Error bounds on the electron repulsion of AsH₂Cl

AsH₂Cl has the mirror plane yz, with z pointing from As to Cl and the AsH₂ bisector tilted by ω from −z towards +y. It has As–H = 1.54 Å, As–Cl = 2.22 Å, ∠HAsH = 91° and ω = 82°. Ĥ is the Coulomb Hamiltonian of 14 electrons (38 more are frozen) in 10 orbitals: 15a′² 16a′² 6a″² 17a′² 18a′² 7a″² 19a′² of Hartree–Fock (RHF) in cc-pVDZ, and the 3 virtual combinations closest to the STO-3G space. Its rounded integrals define a finite-basis problem, not the continuum one. Energies are in mEh, with totals counted from E(RHF) = −2694.849 Eh. The Fock levels are 15a′ −1083 (87% on Cl), 16a′ −823 (63% on As), 6a″ −536 (44% on H), 17a′ −522 (56% on Cl), 18a′ −473 (80% on Cl), 7a″ −441 (82% on Cl), 19a′ −388 (57% on As), 20a′ 168 (69% on As), 8a″ 290 (56% on As) and 21a′ 394. Percentages are uncertified weights of orbitals on sets of like atoms and, below, of vectors in excitations i → a of the RHF determinant (only the largest are listed).

ψ is the lowest of 2528 ¹A′ states (in Cs), and A is the electron repulsion, Σ1/r_ij over pairs of the 14 active electrons (in Eh). Operators are projected on these states. Atomic orbitals are the valence STO-3G functions, projected on the active orbitals and Löwdin-orthogonalized. Enclose ⟨A⟩ in ψ from the means E, a and standard deviations σ, Δ of Ĥ, A in trial states φ: configuration interaction truncated by excitation rank. A sharp floor under the second level may be used. Bounds are rounded outwards. Widths are taken from the printed bounds; other table entries, intermediate steps and diagnostics use unrounded values.

As an exception, ratios quoted in the text come from the printed numbers. Bounds on sin θ and the margin after ± are rounded up, and the worst-case cos θ down.

On the ¹A′ states, verified factorizations give A₋ = 25.55 ≤ A ≤ A₊ = 31.76. The determinant's Δ² = 0.938² is 21% 16a′ → 21a′, 10% 16a′ → 20a′ and 9.6% 6a″ → 8a″, and its σ² = 238² is 7.7% 6a″² → 8a″², 6.7% 17a′² → 20a′² and 6.4% 6a″ 19a′ → 8a″ 21a′. The second ¹A′ level (80% 19a′ → 20a′), rounded down, is β = 218. A verified Cholesky factorization of Ĥ − β plus a rank-one term proves that only ψ lies below it (this step needs the whole matrix, and is not timed below).

Write ψ = φ cos θ + χ sin θ, with χ ⊥ φ. Any admixture of levels above β adds to the spread of φ's energy, so (Temple, Eckart) tan θ ≤ σ/(β − E), which for CISD is 58.94/(218 + 48.4): at worst, sin θ = 0.216 and cos θ = 0.9763. If B ⪰ 0 has mean b in φ, Cauchy–Schwarz gives ⟨B⟩ ≥ ⟨ψ|B|φ⟩²/b ≥ (b cos θ − Δ sin θ)²/b for a positive bracket (Weinhold). Here a = 27.983 and Δ = 0.8592. For B = A − 25.55 the bracket is 2.433×0.9763 − 0.8592×0.216 = 2.190, so ⟨A⟩ ≥ 25.55 + 2.190²/2.433 ≈ 27.52. For B = 31.76 − A the bracket is 3.777×0.9763 − 0.8592×0.216 = 3.502, so ⟨A⟩ ≤ 31.76 − 3.502²/3.777 ≈ 28.52. Without Δ, the bound a ± (A₊ − A₋) sin θ = 27.983 ± 1.35 is 2.7 times as wide.

The same steps for each trial state, with the milliseconds taken to find it, give:
φ | dimension | ms | E | σ | a | Δ | sin θ ≤ | lower | upper
RHF | 1 | <0.1 | 0.0 | 238 | 28.077 | 0.938 | 0.738 | 25.95 | 30.89
CISD | 136 | 1 | −48.4 | 58.9 | 27.983 | 0.859 | 0.216 | 27.52 | 28.52
CISDT | 604 | 20 | −48.7 | 54.2 | 27.981 | 0.859 | 0.200 | 27.56 | 28.46
CISDTQ | 1528 | 320 | −50.1 | 7.28 | 27.976 | 0.855 | 0.0272 | 27.928 | 28.026
CISDTQ5 | 2268 | 1000 | −50.1 | 5.53 | 27.976 | 0.855 | 0.0207 | 27.940 | 28.013

The RHF value, 28.0773, is first excluded by CISDTQ, and CISDTQ5 proves that correlation in this space lowers ⟨A⟩ by 0.064 to 0.138 Eh. The width at CISDTQ5 is 72% of 0.101, the distance from RHF's 28.077 to the uncertified true 27.976.

Diagonalization (uncertified) gives E₀ = −50.12 and ⟨A⟩ = 27.9762, and locates the slack. For some of the trial states, the table compares the bound on sin θ that an exact E₀ would allow with the true value, and then shows what the error χ is made of and how much it changes ⟨A⟩:
φ | E − E₀ | Eckart's √((E − E₀)/(β − E₀)) | true sin θ | χ | unsigned cosine of χ and (A − a)φ | linear term, sin 2θ ⟨χ, Aφ⟩ | ⟨A⟩ − a
CISD | 1.7 | 0.080 | 0.031 | 70% quadruples | 0.13 | −0.0068 | −0.0064
CISDT | 1.4 | 0.072 | 0.027 | 93% quadruples | 0.10 | −0.0047 | −0.0045
CISDTQ | 0.017 | 0.0081 | 0.0024 | 50% 6-fold excitations | 0.023 | −9.4×10⁻⁵ | −9.0×10⁻⁵
CISDTQ5 | 0.0094 | 0.0060 | 0.0017 | 98% 6-fold excitations | 0.014 | −4.2×10⁻⁵ | −4.1×10⁻⁵

At CISDT, the bound on sin θ is 7.4 times the truth: it allows for an error only 268 above E₀, while the root-mean-square excitation is 2030. For CISDT, (A − a)φ is 90% singles and χ mainly quadruples, and taking the two as parallel overstates the linear term 10-fold.

With CISDTQ5's sin θ ≤ 0.0207, other observables are bounded too:
observable | range | RHF | a | Δ | lower | upper
mean square charge of As, (n − 5)², where n counts the electrons in its valence atomic orbitals | [0, 9] | 1.64 | 1.26 | 1.68 | 1.18 | 1.34
double occupancy of H, n↑n↓ in its atomic 1s orbital, averaged over the 2 such atoms | [0, 1] | 0.287 | 0.234 | 0.296 | 0.221 | 0.247

Varying As–Cl, with new orbitals, CISDTQ5 gives:
As–Cl | β − E | σ | sin θ ≤ | range | a | Δ | lower | upper
1.90 Å | 366 | 4.21 | 0.0116 | [26.51, 33.57] | 29.311 | 0.921 | 29.289 | 29.333
2.22 Å | 268 | 5.53 | 0.0207 | [25.55, 31.76] | 27.976 | 0.855 | 27.940 | 28.013
2.60 Å | 170 | 7.20 | 0.0423 | [24.59, 29.92] | 26.66 | 0.779 | 26.58 | 26.73
3.00 Å | 102 | 8.89 | 0.0866 | [23.68, 28.84] | 25.52 | 0.712 | 25.38 | 25.67
3.60 Å | 49 | 11.5 | 0.227 | [22.59, 28.02] | 24.15 | 0.623 | 23.80 | 24.62

So ⟨A⟩ falls at each step from 1.90 Å to 3.60 Å.